Slowest relaxation of a stirred mixture of 4 species

N particles react by
2A ⇌ A + B, k = 2 forward, 4 back
A + C ⇌ B + C, k = 1 forward, 2 back
A + C ⇌ B + D, k = 2 forward, 4 back
2B ⇌ B + C, k = 6 forward, 2 back
2B ⇌ 2D, k = 18 forward, 2 back
B + D ⇌ C + D, k = 3 forward, 1 back
at rates k·nn′/N, or k·n(n − 1)/N for like reactants. Bound the master equation's least nonzero decay rate Δ, over all compositions, as N → ∞.

All bounds are rounded outwards (lower ones down, upper ones up). The percentage width comes from the printed bounds.

Write dp/dt = −Hp/N. Detailed balance holds at A:B:C:D = 2:1:3:3, so H is similar to a sum of positive terms hᵢⱼ, one for each pair of particles. Two particles: H = [[4,−4], [−4,4]] on AA,AB; H = [[3,0,−2,−4,0,0], [0,48,−2,0,0,−4], [−1,−12,4,0,0,0], [−2,0,0,7,−1,0], [0,0,0,−3,1,0], [0,−36,0,0,0,4]] on AC,BB,BC,BD,CD,DD; and H = 0 on any other pair. So a pair term has norm at most 51.535.

Upper bounds. The fractions obey a′ = −2a² + 4ab − 3ac + 2bc + 4bd, b′ = 2a² − 4ab + 3ac − 42b² − 7bd + cd + 4d², c′ = −2ac + 6b² − 2bc + 7bd − cd, d′ = 2ac + 36b² − 4bd − 4d². Near an equilibrium, linear observables are eigenfunctions up to an error of order 1/√N, so each nonzero eigenvalue x of the linearized dynamics is at least Δ. Among the species present, its matrix is minus the Jacobian. For absent species it is instead minus the rate matrix of one such particle in that background, which counts as lost when a reaction leaves two of them. For example, by composition A:B:C:D,
0:0:1:0 has [[3,−2,0,0], [−1,4,0,0], [0,0,0,0], [0,0,0,1]], x(x − 1)(x − 2)(x − 5) = 0, so Δ ≤ 1.
2:1:3:3 has [[13,−26,4,−4], [−13,113,−9,−20], [6,−27,9,−4], [−6,−60,−4,28]]/9, x(81x³ − 1467x² + 4538x − 2372) = 0, so Δ ≤ 0.6573.

Lower bounds. H² sums products of pair terms that coincide (≥ 0), share one particle (T) or are disjoint (R ≥ 0). If T + tR ≥ κH for n particles and some fixed t, averaging over the n-subsets of N particles gives T + tR(n − 3)/(N − 3) ≥ κH(N − 2)/(n − 2). For large N the left side is at most H², so Δ ≥ κ/(n − 2).

Lower bounds on Δ as n grows. Knabe's version uses only the n-particle gap ε and the pair term's norm, and the other columns are κ/(n − 2):
n | largest matrix | gap ε of H ≥ | Knabe (ε − 51.535)/(n − 2) | t = 0 | t = 1 | t = 100 | seconds
3 | 19 | 0.5654 | none | fails (≈ −18) | fails (≈ −18) | fails (≈ −18) | 0.02
4 | 34 | 1.553 | none | fails (≈ −11) | fails (≈ −9.0) | fails (≈ −2.4) | 0.03
5 | 55 | 2.169 | none | fails (≈ −8.1) | fails (≈ −4.8) | fails (≈ −0.038) | 0.03
7 | 119 | 3.413 | none | fails (≈ −4.7) | fails (≈ −1.4) | 0.489 | 0.07
10 | 285 | 5.41 | none | fails (≈ −2.3) | fails (≈ −0.43) | 0.622 | 0.3

So 0.622 ≤ Δ ≤ 0.6573, a width of 5.4% of the upper bound. A worst state (uncertified) at n = 10, t = 100 has mean composition 24:10:36:30%, against 22:11:33:33% (100% in all before rounding) for the best equilibrium above.